Barta bounds for the even (0,0) level of charges 5 and 2 in a plane at R = 0.5

An electron in ℝ² has H = −½Δ − 5/r_A − 2/r_B in atomic units, with A and B fixed 0.5 apart. With ξ = (r_A+r_B)/0.5 and η = (r_B−r_A)/0.5, the even (0,0) state is f(ξ)g(η), where f has no node and g has no node. We enclose its energy E without any integral.

Bounds are rounded outwards (lower ones down, upper ones up). Gaps come from the printed bounds.

The atomic ψ = exp(−10r_A) has Hψ/ψ = −50 − 2/r_B, which has no floor. With both cusps, exp(−10r_A − 4r_B) has Hψ/ψ = −58 − 40cos θ, where AB subtends θ at the electron, so −98 ≤ E ≤ −18.

For E = −8p², 2r_Ar_B(H−E) acts on fg as the sum of
X = −(ξ²−1)∂² − ξ∂ + p²(ξ²−1) − 3.5ξ and Y = −(1−η²)∂² + η∂ + p²(1−η²) − 1.5η.
X's lowest eigenvalue α and Y's lowest β grow with p and cancel at this level, so α + β ≥ 0 at some p proves E ≥ −8p². By Barta's inequality they lie within the ranges of Xf/f and Yg/g for positive trial functions.

From below, take p = 2.62, t = (ξ−1)/(ξ+1) in [0,1), and f = (ξ+1)^(0.17) e^(−2.62ξ). Then Xf/f has the term (5.24×0.67 − 3.5)ξ ≥ 0.0108, and the rest is −0.9758 + 0.0561t, which runs from −0.9758 at t = 0 to −0.9197 at 1. Adding the ξ term's 0.0108, α ≥ −0.965.
Put g = exp(∫v dη) with v = 1.97 + 0.98η − 0.47η². Then Yg/g = 6.8644 − 1.5η − 6.8644η² − (1−η²)(4.8609 + 2.9212η − 0.8914η² − 0.9212η³ + 0.2209η⁴) + η(1.97 + 0.98η − 0.47η²)
= 2.0035 − 2.4512η − 0.1321η² + 3.3724η³ − 1.1123η⁴ − 0.9212η⁵ + 0.2209η⁶,
whose turning and end values are 0.9800 at η = −1, 2.7461 at −0.46, 0.9822 at 0.74, 0.9927 at 0.91 and 0.9800 at 1. So β ≥ 0.980, α + β ≥ 0.015, and E ≥ −8(2.62)² ≥ −54.92. Here and below, coefficients are shown rounded, but each step and value uses the exact ones.

From above, take p = 2.59, and f = (ξ+1)^(0.17) e^(−2.59ξ)h(t). Then Xf/f has the term (5.18×0.67 − 3.5)ξ ≤ −0.0294, and the rest is −0.9656 + 0.0561t − [t(1−t)²h″ + (0.5 − 12.02t + 1.16t²)h′]/h. Put h = exp(∫v dt) with v = −0.01. That makes the rest
−0.9606 − 0.0642t + 0.0118t² − 0.0001t³,
which runs from −0.9606 at t = 0 to −1.0131 at 1. Adding the ξ term's −0.0294, α ≤ −0.990.
Put g = exp(∫v dη) with v = 2.37 + 0.15η − 0.04η². Then Yg/g = 6.7081 − 1.5η − 6.7081η² − (1−η²)(5.7669 + 0.631η − 0.1671η² − 0.012η³ + 0.0016η⁴) + η(2.37 + 0.15η − 0.04η²)
= 0.9412 + 0.239η − 0.6241η² + 0.603η³ − 0.1687η⁴ − 0.012η⁵ + 0.0016η⁶,
whose turning and end values are −0.6800 at η = −1, 0.9717 at 0.33, 0.9671 at 0.66 and 0.9800 at 1. So β ≤ 0.980, α + β ≤ −0.01, and E ≤ −8(2.59)² ≤ −53.66.

At p = 2.62, β's floor 0.980 becomes −0.99 without the coefficient 1.97, 0.00 without the coefficient 0.98 and 0.19 without the coefficient −0.47. Without (ξ+1)^(0.17), Xf/f would fall like −0.88ξ and give no bound.

Tuning p and the polynomials in the two exponents, of the listed degrees in t and η, gives these bounds on E. It starts from a fit to the finite-difference results below. The slack is how far the floors lie under α and β at the true p.
degrees | lower | upper | gap/(−E) | slack under α, β | time
0, 0 | −203 | −16 | 346% | 0.002, 2 | 7 ms
0, 1 | −98.1 | −52.7 | 84% | 0.002, 1 | 60 ms
1, 2 | −57.4 | −54.0 | 6.3% | 2×10⁻⁵, 0.1 | 0.2 s
1, 3 | −54.53 | −54.06 | 0.87% | 2×10⁻⁵, 0.02 | 0.1 s
2, 4 | −54.169 | −54.074 | 0.18% | <10⁻⁶, 0.004 | 0.2 s
3, 6 | −54.0918 | −54.0828 | 0.017% | <10⁻⁶, 0.0003 | 0.3 s
4, 8 | −54.0906 | −54.0854 | 0.0096% | <10⁻⁶, 0.0002 | 0.4 s

Finite differences, uncertified, give E ≈ −54.0866 and α = −β ≈ −0.9840. At degree 3, the best Yg/g touches its floor at −1.00 (weight 0.02), 0.74 (weight 0.39) and 1.00 (weight 0.59), the weights being the Lagrange multipliers of the search for the highest floor. As a distribution these have ⟨η⟩ = 0.86 and ⟨η²⟩ = 0.82, against the true 0.89 and 0.82.